The anatomy of a DQG certificate for H₂NN⁺ with N2–H1 at 1.8 Å, (11e, 10o)

The model geometry is planar C2v, with these bond lengths in Å: N1–N2 1.20; N2–H1, N2–H2 1.05. Angle: H1–N2–H2 118°. From there N2–H1 is set to 1.8 Å, the pieces moving rigidly. H is the Coulomb Hamiltonian of 11 electrons in the 10 natural orbitals of a ²A′ CASSCF/def2-SVP solution, with 2 inner orbitals (2 a′) kept full. This finite model is defined by its integrals in double precision, and its lower bounds say nothing about the continuum.

Orbitals (Cs labels; main atomic weights):
1 (a′): mainly s; N1 2s 76%, N2 2s 15%
2 (a′): σ(N1–N2, N2–H2); N2 2s 40%, N1 2p 29%
3 (a′): σ(N1–N2, N2–H2); N2 2p 52%, N1 2p 33%
4 (a″): π(N1–N2); N2 2p 58%, N1 2p 42%
5 (a′): σ(N2–H1); N2 2p 55%, N1 2p 26%
6 (a′): nonbonding; H1 1s 65%, N1 2p 31%
7 (a′): σ*(N2–H1); N1 2p 39%, N2 2p 27%, H1 1s 25%
8 (a″): π*(N1–N2); N1 2p 56%, N2 2p 42%
9 (a′): σ*(N1–N2); N1 2p 35%, N2 2p 30%, N2 2s 17%
10 (a′): σ*(N2–H2); H2 1s 61%, N2 2p 20%

The determinant Φ with occupations |2222210000⟩ and unpaired spins up lies at −109.4584 hartree. E is H's lowest doublet eigenvalue, in millihartree (mEh) from there, and −E will be called the correlation energy. Which spin and symmetry blocks of the D, Q and G conditions carry the lower bound, and which squares hold its slack?

Energy bounds are rounded outwards (lower ones down, upper ones up). The gaps and percentages that follow come from the printed numbers, except the channels' shares in Φ and Ψ, which are rounded to add up to 100%.

⟨H⟩ is linear in the one- and two-electron density matrices (the moments), so its minimum under conditions that every state obeys is a lower bound, here certified in interval arithmetic. The minimizing moments are called the optimum. With annihilators a, occupations n = a†a and their total N, ⟨B†B⟩ ≥ 0 for any linear combination B of monomials aa (D), a†a† (Q) or a†a (G). The moments are averaged over the doublet (Φ's and Ψ's below, too), and obey the sum rules ⟨S²⟩ = 3/4 and ⟨X(N − 11)⟩ = 0 for X = 1 or a†a. So the 11 electrons form 35/2 singlet and 75/2 triplet pairs, and the 9 holes 12 and 24. The singlet operators are P(p,q) = (a_p↑a_q↓ + a_q↑a_p↓)/√2, P(p,p) = a_p↑a_p↓ and C(p,q) = (a†_p↑a_q↑ + a†_p↓a_q↓)/√2, and the triplets are represented by R(p,q) = a_p↑a_q↑ and M(p,q) = a†_p↑a_q↓. Each condition thus splits into a singlet and a triplet channel, which are matrices with a row for each operator.

Full CI (14,112 ²A′ functions) gives a state Ψ with the leading weights |2222210000⟩ 0.858, |2222111000⟩ 0.037, |2220210200⟩ 0.021, |2221111100⟩ 0.016, |2222012000⟩ 0.015, |2211210110⟩ 0.0056 and occupations 1.990, 1.980, 1.971, 1.911, 1.894, 1.000, 0.112, 0.095, 0.026, 0.020. Ψ proves E ≤ −217.2 and is numerically exact, so a lower bound's gap to that is its own slack. DQG gives E ≥ −268.4 in 3.3 s, a gap of 51.2 mEh, or 24% of the correlation energy.

The multipliers found write H − L = Σ w B†B, with L the bound and w ≥ 0 in mEh, up to the sum rules and the spin average. So in Φ the squares add up to −L = 268.4 mEh. These are the largest, with the leading terms of each normalized B (all such details are uncertified).
block | terms of B that annihilate Φ | its other terms | w | ⟨B†B⟩ in Φ | product
G singlet A′ | 0.51 C(3,9) + 0.38 C(4,8) + 0.28 C(5,7) + … | 0.17 C(8,4) + 0.16 C(1,1) + 0.14 C(7,5) + 0.10 C(7,6) + 0.10 C(9,3) + … | 1900 | 0.073 | 139
G singlet A′ | 0.51 C(3,10) + 0.50 C(2,10) + 0.27 C(9,9) + … | −0.17 C(6,6) + 0.07 C(10,3) − 0.07 C(2,2) + 0.07 C(4,4) + 0.06 C(7,6) + … | 1081 | 0.019 | 20.5
Q singlet A′ | 0.77 P†(1,1) − 0.48 P†(1,2) + 0.25 P†(2,2) + … | 0.11 P†(8,8) + 0.09 P†(6,7) + 0.07 P†(7,7) + 0.04 P†(9,9) + … | 678 | 0.022 | 14.9
G triplet A′ | 0.47 M(3,9) + 0.43 M(9,9) − 0.36 M(1,9) + … | −0.07 M(8,4) − 0.05 M(9,3) − 0.04 M(7,5) − 0.04 M(6,6) − 0.03 M(7,6) + … | 885 | 0.013 | 11.5
That is 69% of the sum.

In Ψ they add up to the gap, and the bound would be exact if every B annihilated Ψ. These are the largest there.
block | terms of B that annihilate Φ | its other terms | w | ⟨B†B⟩ in Ψ | product
G singlet A′ | 0.51 C(3,9) + 0.38 C(4,8) + 0.28 C(5,7) + … | 0.17 C(8,4) + 0.16 C(1,1) + 0.14 C(7,5) + 0.10 C(7,6) + 0.10 C(9,3) + … | 1900 | 0.0021 | 3.99
G singlet A′ | 0.51 C(3,10) + 0.50 C(2,10) + 0.27 C(9,9) + … | −0.17 C(6,6) + 0.07 C(10,3) − 0.07 C(2,2) + 0.07 C(4,4) + 0.06 C(7,6) + … | 1081 | 0.0021 | 2.27
G singlet A′ | −0.37 C(6,7) − 0.29 C(5,6) − 0.27 C(10,10) + … | 0.43 C(6,6) − 0.19 C(2,2) + 0.18 C(5,5) − 0.17 C(3,3) − 0.11 C(6,5) + … | 689 | 0.0029 | 2.00
G triplet A′ | 0.71 M(5,7) − 0.30 M(7,7) + 0.22 M(2,3) + … | −0.17 M(6,6) − 0.09 M(7,5) − 0.05 M(8,4) + 0.05 M(7,6) + … | 234 | 0.0085 | 1.99
That is 20% of the sum.

Each channel's share of those two sums, over all its squares before rounding, and the bound without it:
channel | rows | in Φ | in Ψ | E ≥ without it | factor on the gap
D singlet | 55 | 5% | 5% | −278.5 | ×1.20
D triplet | 45 | < 1% | 2% | −269.3 | ×1.02
Q singlet | 55 | 11% | 13% | −297.9 | ×1.58
Q triplet | 45 | < 1% | 6% | −270.1 | ×1.03
G singlet | 100 | 72% | 51% | −1887 | ×32.6
G triplet | 100 | 12% | 23% | −290.4 | ×1.43

Without the G singlet, the optimum violates G, for example on orbitals 6 [nonbonding] and 9 [σ*(N1–N2)]. Take B₁ = a†₆↑a₉↑ and B₂ = a†₆↓a₉↓.
rounded mean of | Ψ | optimum
B₁†B₁ = (1−n₆↑)n₉↑ = n₉↑ − n₆↑n₉↑ | 0.007 | −0.025
B₂†B₂ = (1−n₆↓)n₉↓ = n₉↓ − n₆↓n₉↓ | 0.007 | −0.025
B₁†B₂ = a†₉↑a₆↑a†₆↓a₉↓ = −a†₆↓a†₉↑a₉↓a₆↑ | 0.000 | −0.087
The last column's −0.025 for B₁ is already impossible, and the cross term makes it worse. For B = B₁ + B₂, ⟨B†B⟩ = −0.025 − 0.025 − 2×0.087 = −0.224, against 0.014 in Ψ.

Without the Q singlet, the optimum violates Q, for example on orbitals 1 [mainly s] and 6 [nonbonding]. Take B₁ = a†₆↑a†₆↓ and B₂ = a†₁↑a†₁↓.
rounded mean of | Ψ | optimum
B₁†B₁ = (1−n₆↑)(1−n₆↓) = 1 − n₆↑ − n₆↓ + n₆↑n₆↓ | 0.005 | 0.014
B₂†B₂ = (1−n₁↑)(1−n₁↓) = 1 − n₁↑ − n₁↓ + n₁↑n₁↓ | 0.002 | 0.009
B₁†B₂ = a₆↓a₆↑a†₁↑a†₁↓ = a†₁↑a†₁↓a₆↓a₆↑ | 0.000 | −0.033
In the last column the cross term's size exceeds the Cauchy–Schwarz limit √(0.014×0.009) = 0.011. For B = B₁ + B₂, ⟨B†B⟩ = 0.014 + 0.009 − 2×0.033 = −0.043, against 0.007 in Ψ.

Without the G triplet, the optimum violates G, for example on orbitals 3 [σ(N1–N2, N2–H2)] and 9 [σ*(N1–N2)]. Take B₁ = a†₃↑a₃↓ and B₂ = a†₉↑a₉↓.
rounded mean of | Ψ | optimum
B₁†B₁ = (1−n₃↑)n₃↓ = n₃↓ − n₃↑n₃↓ | 0.010 | 0.007
B₂†B₂ = (1−n₉↑)n₉↓ = n₉↓ − n₉↑n₉↓ | 0.009 | −0.001
B₁†B₂ = a†₃↓a₃↑a†₉↑a₉↓ = a†₃↓a†₉↑a₉↓a₃↑ | −0.006 | −0.011
The last column's −0.001 for B₂ is already impossible, and the cross term makes it worse. For B = B₁ + B₂, ⟨B†B⟩ = 0.007 − 0.001 − 2×0.011 = −0.016, against 0.007 in Ψ.

Without the D singlet, the optimum violates D, for example on orbitals 6 [nonbonding] and 7 [σ*(N2–H1)]. Take B₁ = a₇↓a₇↑ and B₂ = a₆↓a₆↑.
rounded mean of | Ψ | optimum
B₁†B₁ = n₇↑n₇↓ | 0.021 | 0.032
B₂†B₂ = n₆↑n₆↓ | 0.005 | −0.005
B₁†B₂ = a†₇↑a†₇↓a₆↓a₆↑ | −0.001 | −0.090
The last column's −0.005 for B₂ is already impossible, and the cross term makes it worse. For B = B₁ + B₂, ⟨B†B⟩ = 0.032 − 0.005 − 2×0.090 = −0.153, against 0.024 in Ψ.

Without the Q triplet, the optimum violates Q, for example on orbitals 1 [mainly s], 2 [σ(N1–N2, N2–H2)], 4 [π(N1–N2)], 5 [σ(N2–H1)], 7 [σ*(N2–H1)] and 8 [π*(N1–N2)]. Take B₁ = a†₅↑a†₇↑, B₂ = a†₁↑a†₂↑ and B₃ = a†₄↑a†₈↑.
rounded mean of | Ψ | optimum
B₁†B₁ = (1−n₅↑)(1−n₇↑) = 1 − n₅↑ − n₇↑ + n₅↑n₇↑ | 0.0181 | 0.0050
B₂†B₂ = (1−n₁↑)(1−n₂↑) = 1 − n₁↑ − n₂↑ + n₁↑n₂↑ | 0.0001 | 0.0039
B₃†B₃ = (1−n₄↑)(1−n₈↑) = 1 − n₄↑ − n₈↑ + n₄↑n₈↑ | 0.0043 | 0.0024
B₁†B₂ = a₇↑a₅↑a†₁↑a†₂↑ = a†₁↑a†₂↑a₇↑a₅↑ | 0.0001 | 0.0028
B₁†B₃ = a₇↑a₅↑a†₄↑a†₈↑ = a†₄↑a†₈↑a₇↑a₅↑ | −0.0014 | −0.0032
B₂†B₃ = a₂↑a₁↑a†₄↑a†₈↑ = a†₄↑a†₈↑a₂↑a₁↑ | 0.0000 | 0.0022
For B = B₁ − B₂ + B₃, the last column gives ⟨B†B⟩ = 0.0050 + 0.0039 + 0.0024 − 2×0.0028 − 2×0.0032 − 2×0.0022 = −0.0051, against 0.0195 in Ψ.

Dropping a single symmetry block of G gives these lower bounds, and factors on the gap.
symmetry | rows | singlet | triplet
A′ | 68 | −1884 (×32.6) | −289.6 (×1.41)
A″ | 32 | −280.2 (×1.23) | −268.9 (×1.01)